21 free fermions in a polyomino of 16 squares

· A · · · ·
B C D E F ·
G H I J K L
M N O P · ·

A to P are unit squares. Spinless fermions fill the lowest 21 levels λₙ of the continuum −∇² in their union, which has hard walls. Bound each level and the total energy. Is Weyl's two-term formula a bound?

Bounds are rounded outwards (lower ones down, upper ones up). Gaps and percentages come from the printed numbers.

With area 16, the Li–Yau bound on the sum is 2π×21²/16 ≥ 173.1. Cutting the region into rectangles, and freeing each side that isn't entirely wall, lowers every level. A rectangle's levels are π² times the sum of (half-waves/length)² along x and y:

piece | size | hard on | levels/π²
A | 1×1 | left, right, top | 1 + (1/2)² = 5/4; too high: 1 + (3/2)² = 13/4
BCDEGHIJMNOP | 4×3 | left, bottom | (1/8)² + (1/6)² = 25/576; (3/8)² + (1/6)² = 97/576; (1/8)² + (1/2)² = 17/64; (3/8)² + (1/2)² = 25/64; (5/8)² + (1/6)² = 241/576; (5/8)² + (1/2)² = 41/64; (1/8)² + (5/6)² = 409/576; (7/8)² + (1/6)² = 457/576; (3/8)² + (5/6)² = 481/576; (7/8)² + (1/2)² = 65/64; (5/8)² + (5/6)² = 625/576; (9/8)² + (1/6)² = 745/576; (1/8)² + (7/6)² = 793/576; (7/8)² + (5/6)² = 841/576; (3/8)² + (7/6)² = 865/576; (9/8)² + (1/2)² = 97/64; too high: (5/8)² + (7/6)² = 1009/576
FK | 1×2 | bottom, top | 0 + (1/2)² = 1/4; 0 + 1 = 1; 1 + (1/2)² = 5/4; too high: 1 + 1 = 2
L | 1×1 | right, bottom, top | (1/2)² + 1 = 5/4; too high: (3/2)² + 1 = 13/4

Hard partitions raise every level:

piece | size | levels/π²
A, F | 1×1 | 1 + 1 = 2; too high: 1 + 2² = 5
BCDEGHIJMNOP | 4×3 | (1/4)² + (1/3)² = 25/144; (1/2)² + (1/3)² = 13/36; (1/4)² + (2/3)² = 73/144; (3/4)² + (1/3)² = 97/144; (1/2)² + (2/3)² = 25/36; (3/4)² + (2/3)² = 145/144; (1/4)² + 1 = 17/16; 1 + (1/3)² = 10/9; (1/2)² + 1 = 5/4; 1 + (2/3)² = 13/9; (3/4)² + 1 = 25/16; (5/4)² + (1/3)² = 241/144; (1/4)² + (4/3)² = 265/144; 1 + 1 = 2; (5/4)² + (2/3)² = 289/144; (1/2)² + (4/3)² = 73/36; (3/4)² + (4/3)² = 337/144; too high: (3/2)² + (1/3)² = 85/36
KL | 2×1 | (1/2)² + 1 = 5/4; 1 + 1 = 2; too high: (3/2)² + 1 = 13/4

Crouzeix–Raviart levels μₙ on triangles of diameter at most h give 1/λₙ ≤ 1/μₙ + (0.1893h)² (Liu). This proves λ₂₃ ≥ 23.3, which lets the Lehmann–Goerisch method turn 22 piecewise polynomial Ritz functions into lower bounds. Level by level, there are four lower bounds and two upper ones:

n | ≥ cut | ≥ enclosing 6×4 box | ≥ Liu | ≥ Lehmann | ≤ Ritz | ≤ partitioned
1 | 0.42 | 0.89 | 1.55 | 1.5630 | 1.5631 | 1.72
2 | 1.66 | 1.71 | 2.97 | 2.9925 | 2.9927 | 3.57
3 | 2.46 | 2.74 | 4.56 | 4.5915 | 4.5917 | 5.01
4 | 2.62 | 3.08 | 4.97 | 5.0160 | 5.0161 | 6.65
5 | 3.85 | 3.56 | 6.51 | 6.5718 | 6.5719 | 6.86
6 | 4.12 | 4.93 | 7.29 | 7.3568 | 7.3569 | 9.94
7 | 6.32 | 5.00 | 9.27 | 9.3929 | 9.3930 | 10.49
8 | 7.00 | 5.82 | 9.42 | 9.5344 | 9.5346 | 10.97
9 | 7.83 | 6.64 | 10.42 | 10.5431 | 10.5433 | 12.34
10 | 8.24 | 6.85 | 11.20 | 11.3250 | 11.3251 | 12.34
11 | 9.86 | 7.47 | 12.05 | 12.2027 | 12.2029 | 14.26
12 | 10.02 | 8.01 | 13.48 | 13.6668 | 13.6670 | 15.43
13 | 10.70 | 9.32 | 13.87 | 14.0712 | 14.0714 | 16.52
14 | 12.33 | 9.93 | 14.62 | 14.8349 | 14.8351 | 18.17
15 | 12.33 | 10.14 | 15.59 | 15.8314 | 15.8317 | 19.74
16 | 12.33 | 10.48 | 16.57 | 16.8355 | 16.8359 | 19.74
17 | 12.76 | 10.96 | 18.09 | 18.3494 | 18.3504 | 19.74
18 | 13.58 | 12.33 | 18.69 | 19.0262 | 19.0272 | 19.74
19 | 14.41 | 12.33 | 19.35 | 19.7391 | 19.7393 | 19.81
20 | 14.82 | 12.40 | 19.43 | 19.7629 | 19.7647 | 20.02
21 | 14.95 | 14.05 | 20.58 | 20.9827 | 20.9867 | 23.10

Below, bracketing sums the cut and partitioned columns, and the finer Liu row and the last row sum theirs. The other rows are separate runs. Rows with a polynomial degree use Lehmann–Goerisch and Ritz, on meshes that are plain or graded towards the re-entrant corners. Liu's totals are compared with the last upper bound.

method | size | total ≥ | total ≤ | gap/upper | time
bracketing | 4 and 4 pieces | 182 | 287 | 37% | –
Liu, h = 0.50 | 364 edges | 208.4 | – | 18% | 60 ms
Liu, h = 0.13 | 6064 edges | 250.4 | – | 1.5% | 1.1 s
degree 2 | 109 functions | no bound, as Ritz value 22 is 25.53 | 274.7 | – | 20 ms
degree 3 | 259 functions | 246.7 | 255.7 | 3.5% | 50 ms
degree 3, graded | 667 functions | 250.5 | 255.0 | 1.8% | 80 ms
degree 5, graded | 3071 functions | 254.189 | 254.201 | 0.0047% | 0.3 s

With perimeter 20, Weyl's (16λ − 20√λ)/(4π) = n − 1/2 gives 2.28, 3.52, 4.66, 5.74, 6.79, 7.81, 8.82, 9.80, 10.8, 11.7, 12.7, 13.7, 14.6, 15.5, 16.5, 17.4, 18.3, 19.2, 20.1, 21.1, 22.0. It is over 0.6% too high for n = 1, 2, 3, 4, 5, 6, 8, 9, 10, 11, 13, 14, 15, 16, 18, 19, 20 and 21 and over 0.6% too low for n = 7, so it bounds the levels from neither side. Its total is 263.